Frustrating spins 1 on a sawtooth chain of 3 triangles

All 7 sites have spin s = 1. H = Σ J Sᵢ·Sⱼ over 9 bonds:
J = 3 on 2–3, 5–6
J = 1 on 1–3, 3–4, 4–5, 5–7
J = x on 1–2, 3–5, 6–7
As x rises from 0, bound the first point x* at which the ground state's total spin changes.

Bounds are rounded outwards (lower ones down, upper ones up), and the intercepts and slopes of the states' lines are rounded up. Percentages come from the printed bounds.

Write H = A + xB. For x ≤ 0, Lieb–Mattis applies to the sublattices {1,2,4,6,7} and {3,5}, of spins 5×1 = 5 and 2×1 = 2, so S = 3. Let E be the lowest energy with S = 3, and F that of the other 7 sectors. Certified diagonalization (<0.1 s) gives, at x = 0:
S | multiplets | energy ≥ | slope ⟨B⟩ ≤
0 | 36 | −12.968 | 0.826
1 | 91 | −13.591 | 1.302
2 | 105 | −13.946 | 1.702
3 | 84 | −14.278 | 2.110
4 | 49 | −9.742 | 2.390
5 | 21 | −4.770 | 1.925
6 | 6 | 2.488 | 2.830
The one sector left out has energy ≥ 9.999.

Split B into solvable pieces:
  S₁·S₂ ≥ −1×(1 + 1) = −2; likewise S₆·S₇
  S₃·S₅ ≥ −1×(1 + 1) = −2
So B ≥ −2×2 − 2 = −6. By Weyl, F ≥ −13.946 − 6x while E's state at x = 0 gives E ≤ −14.277 + 2.11x, so x* ≥ 0.331/8.11 ≥ 0.0408.

E and F are concave, so they lie above their chords and below their states' lines ⟨A⟩ + x⟨B⟩. The spin holds while one of E's lines is under F's chords, and has changed once one of F's lines is under E's chords. A coarse scan first finds the spin changed at x = 1, so start there.
x = 1: E ≥ −12.775 with line −13.32 + 0.546x, and F ≥ −13.09 (S = 0) with line −11.834 − 1.255x.
  −14.277 + 2.11x minus F's chord is −0.331 at 0 and 0.923 at 1, so x* ≥ 1×0.331/1.254 ≥ 0.26.
  −11.834 − 1.255x minus E's chord is 2.444 at 0 and −0.314 at 1, so x* ≤ 1×2.444/2.758 ≤ 0.89.
x = 0.5: E ≥ −13.337 with line −14.132 + 1.592x, and F ≥ −13.207 (S = 2) with line −13.806 + 1.201x.
  [0, 0.5] is safe: at worst, at 0.5, −13.336 < −13.207.
  −14.132 + 1.592x minus F's chord is −0.129 at 0.5 and 0.55 at 1, so x* ≥ 0.5 + 0.5×0.129/0.679 ≥ 0.59.
  −11.834 − 1.255x minus E's chord is 0.8755 at 0.5 and −0.314 at 1, so x* ≤ 0.5 + 0.5×0.8755/1.1895 ≤ 0.87.
x = 0.7: E ≥ −13.051 with line −13.928 + 1.254x, and F ≥ −12.999 (S = 2) with line −13.591 + 0.847x.
  [0.5, 0.7] is safe: at worst, at 0.7, −13.050 < −12.999.
  −13.928 + 1.254x minus F's chord is −0.0512 at 0.7 and 0.416 at 1, so x* ≥ 0.7 + 0.3×0.0512/0.4672 ≥ 0.73.
  −11.834 − 1.255x minus E's chord is 0.3385 at 0.7 and −0.314 at 1, so x* ≤ 0.7 + 0.3×0.3385/0.6525 ≤ 0.86.
x = 0.8: E ≥ −12.936 with line −13.771 + 1.046x, and F ≥ −12.927 (S = 2) with line −13.397 + 0.589x.
  [0.7, 0.8] is safe: at worst, at 0.8, −12.934 < −12.927.
  −13.771 + 1.046x minus F's chord is −0.0072 at 0.8 and 0.365 at 1, so x* ≥ 0.8 + 0.2×0.0072/0.3722 ≥ 0.803.
  −13.397 + 0.589x minus E's chord is 0.0102 at 0.8 and −0.033 at 1, so x* ≤ 0.8 + 0.2×0.0102/0.0432 ≤ 0.848.
x = 0.87: E ≥ −12.868 with line −13.6359 + 0.8828x, and F ≥ −12.9456 (S = 0) with line −12.1127 − 0.9572x.
  −13.771 + 1.046x minus F's chord is −0.0072 at 0.8 and 0.08462 at 0.87, so x* ≥ 0.8 + 0.07×0.0072/0.09182 ≥ 0.805.
  −13.397 + 0.589x minus E's chord is 0.0102 at 0.8 and −0.01657 at 0.87, so x* ≤ 0.8 + 0.07×0.0102/0.02677 ≤ 0.827.
x = 0.82: E ≥ −12.9151 with line −13.7354 + 1.0005x, and F ≥ −12.9155 (S = 2) with line −13.3471 + 0.5265x.
  −13.7354 + 1.0005x minus F's chord is −0.008 at 0.8 and 0.00051 at 0.82, so x* ≥ 0.8 + 0.02×0.008/0.00851 ≥ 0.8188.
  −13.3471 + 0.5265x minus E's chord is 0.0101 at 0.8 and −0.00027 at 0.82, so x* ≤ 0.8 + 0.02×0.0101/0.01037 ≤ 0.8195.

So 0.8188 ≤ x* ≤ 0.8195. The width is 0.085% of the lower end, and Weyl's bound reached 5.0% of that end. To first order in x, S = 2 would cross at (−13.946 + 14.278)/(2.11 − 1.702) ≈ 0.814. Classical spins start to cant near 0.500. Further diagonalization finds a ground state with S = 2 at x = 0.822; S = 0 at x = 1, 1.5 and 2; S = 1 at x = 3, 5 and 10.